A moment bootstrap for the extended Hubbard model on the chain at n = 1

Spin-½ electrons move on an infinite one-dimensional lattice. The bonds are j–(j+1). Each site has two bonds.

  H = Σ_bonds [−t T_ij + V q_i q_j] + Σ_sites (U/2) q_i²,

with T_ij = Σ_σ (c†_iσ c_jσ + h.c.) and q_i = n_i − 1. Here t = 1, V = 0.5 and U = 1. There is n = 1 electron per site, and e is the ground-state energy per site. Which families of operators raise the lower bound on e most?

Bounds on e are rounded outwards (lower ones down, upper ones up), and a tiny safety margin can shift even round values. Gaps and percentages come from the rounded bounds.

For any operators O_a, the matrix ⟨O_a† O_b⟩ is positive semidefinite. The expectation values (moments) of a ground state averaged over the symmetries of H, particle–hole included, obey this. So the least energy of all symmetric moments that do, and that have the given density, is a lower bound, which a sum of squares certifies. The equation of motion
  [c_1↑, H] = −[c_0↑ + c_2↑] + (n_1↓ − ½) c_1↑ + 0.5 [q_0 + q_2] c_1↑
suggests which O to try.

Positive density matrices on single bonds, kept throughout, give e ≥ −2.00001. At that optimum the amplitudes g = ⟨c†_i↑ c_j↑⟩ around a site have Σg² = 2 × 0.500² ≈ 0.500, above Pauli's limit ⟨n↑⟩(1 − ⟨n↑⟩) = 0.500 × 0.500 ≈ 0.250. Operators are taken from windows: those of radius 0 to 10, counted in bonds, around the sites 0 1 2 3 4 5 6 7 hold 8, 10, 12, 14, …, 26 and 28 sites. Taking as O every c_i and c†_i in the largest window gives −1.27592. That optimum has Σg² = 2 × 0.31898² ≈ 0.203. The site is empty, spin up, spin down or doubly occupied with probabilities 0.254, 0.246, 0.246 and 0.254, for which Cauchy–Schwarz allows 0.246(√0.254 + √0.254)² ≈ 0.250. Adding b_iσ = (2n_i,−σ − 1)c_iσ gains nothing at this precision. With windows of radius 0, 1, 2, 3, 5, 8 and 10 this bound is −1.30657, −1.29443, −1.28791, −1.28399, −1.27973, −1.27689 and −1.27592.

Upper bounds come from trial states. Uncorrelated sites, filled at random so as to minimize just the on-site terms, have energy 0. A Hartree–Fock state with no appreciable local spins and about equal densities on all sites gives e ≤ −1.12455. Matrix-product states of bond dimension 16, 40 and 100 give e ≤ −1.12917, −1.13522 and −1.13634. A gap is the distance from a lower bound to −1.13634, relative to the energy 1.13634 gained over the uncorrelated sites.

Each round now tries every remaining family and keeps the best. One-site operators fill the window of radius 7, and the others that of radius 6, which has 19 bonds. Here a pair i, j is a bond; a triple i, j, k is any three connected sites; l is two bonds from i; S is the spin. Adjoints and all spin components are included. The 4-site ρ is the density matrix of the sites 0 1 2 3. A ground state also has ⟨[H, O]⟩ = 0, which is tried for number-conserving O of low degree whose equation needs no new moments. Trials above a size limit were skipped. Each entry is the rise of the rounded lower bound, in percent of the distance 0.13958 from −1.27592 to the upper bound, and 0 stands for anything under 0.05.
family | new moments at first | round 1 | round 2 | round 3 | round 4 | round 5 | round 6
{n_i, n_i², S_i, c†_i c_j} | 150 | 71.0 | 2.6 | 1.6 | 1.4 | 0.7 | kept
{c_i c_i, c_i c_j} | 56 | 0 | 0 | 0 | 0 | 0.1 | 0
q_i c_j | 72 | 81.7 | kept | kept | kept | kept | kept
S_i c_j | 98 | 25.1 | 3.5 | 0.9 | 1.9 | kept | kept
c†_i c_j c_j | 72 | 5.7 | 2.4 | 0.3 | 1.3 | not tried | not tried
S_i S_j | 53 | 0 | 0 | 0 | 0 | 0 | 0
{c†_i b_j, b†_i b_j} | 279 | 0 | 0 | 0 | 0 | 0 | not tried
S_i b_j | 98 | 31.2 | 0.7 | 0.4 | 0.3 | not tried | not tried
c†_i c_j c_k | 363 | 21.7 | 5.3 | 2.2 | kept | kept | kept
c_i c_l | 36 | 0 | 0 | 0 | 0 | 0 | 0
S_i S_l | 52 | 0 | 0 | 0 | 0 | 0 | 0
4-site ρ | 252 | 69.4 | 7.1 | kept | kept | kept | kept
⟨[H, O]⟩ = 0 | 0 | no equations | no equations | 1.1 | 0.3 | 0.1 | 0.1
Once 4-site ρ is in, the gain from ⟨[H, O]⟩ = 0 grows from 0% to 1.1%. Once c†_i c_j c_k is in, the gain from S_i c_j grows from 0.9% to 1.9%. Most of what {n_i, n_i², S_i, c†_i c_j} offered in round 1 is also supplied by q_i c_j. Most of what 4-site ρ offered in round 1 is also supplied by q_i c_j.

In the ladder each row adds to those above it. The last columns are some uncertified means at one optimum. Sums and limits use their unrounded values.
added | moments | largest matrix | seconds for this solve alone | lower bound | gap | q_i² | T_ij | q_i q_j | S_i·S_j | Σg² | its Cauchy–Schwarz limit
bonds only | 7 | 4 | <0.1 | −2.00001 | 76% | 0.500 | 2.000 | −0.500 | −0.375 | 0.500 | 0.250
c_i | 20 | 28 | <0.1 | −1.27592 | 12% | 0.508 | 1.276 | −0.508 | −0.260 | 0.203 | 0.250
b_i | 46 | 56 | <0.1 | −1.27592 | 12% | 0.500 | 1.276 | −0.500 | −0.254 | 0.203 | 0.250
q_i c_j | 118 | 94 | 0.1 | −1.16189 | 2.2% | 0.461 | 1.255 | −0.275 | −0.250 | 0.197 | 0.248
4-site ρ | 362 | 94 | 0.4 | −1.15196 | 1.4% | 0.462 | 1.260 | −0.245 | −0.195 | 0.198 | 0.249
c†_i c_j c_k | 800 | 202 | 4 | −1.14884 | 1.1% | 0.460 | 1.263 | −0.232 | −0.179 | 0.199 | 0.248
S_i c_j | 1064 | 240 | 6 | −1.14616 | 0.86% | 0.467 | 1.263 | −0.234 | −0.174 | 0.199 | 0.249
{n_i, n_i², S_i, c†_i c_j} | 1195 | 240 | 6 | −1.14520 | 0.78% | 0.471 | 1.264 | −0.233 | −0.174 | 0.200 | 0.249
⟨[H, O]⟩ = 0 | 1195 | 240 | 8 | −1.14503 | 0.76% | 0.474 | 1.265 | −0.233 | −0.172 | 0.200 | 0.249
A spin with two neighbours has Σ_j S_i·S_j ≥ −1. In the row 'c_i', a site holds a spin with probability 0.492, which allows −0.492, yet the sum is −0.521. The later rows respect this to 0.01.

From the bound −1.14503 after round 6, leaving out c_i costs 0.00588; c†_i c_j c_k costs 0.00278; q_i c_j costs 0.00205; S_i c_j costs 0.00152; 4-site ρ costs 0.00135; {n_i, n_i², S_i, c†_i c_j} costs 0.00104; b_i costs 0.00067; ⟨[H, O]⟩ = 0 costs 0.00017.

The gap 0.00869 of the best bound splits among the terms of H by the difference of their uncertified means:
term | coefficient per site | mean in the bound | in the best trial state | part of the gap
q_i² | 0.5 | 0.47364 | 0.47427 | 0.0003
T_ij | −1 | 1.26518 | 1.26247 | 0.0027
q_i q_j | 0.5 | −0.23333 | −0.22201 | 0.0057

Result: −1.14503 ≤ e ≤ −1.13634, a gap of 0.76%. The best mean-field energy found, −1.12455, is too high by 0.01179 to 0.02048.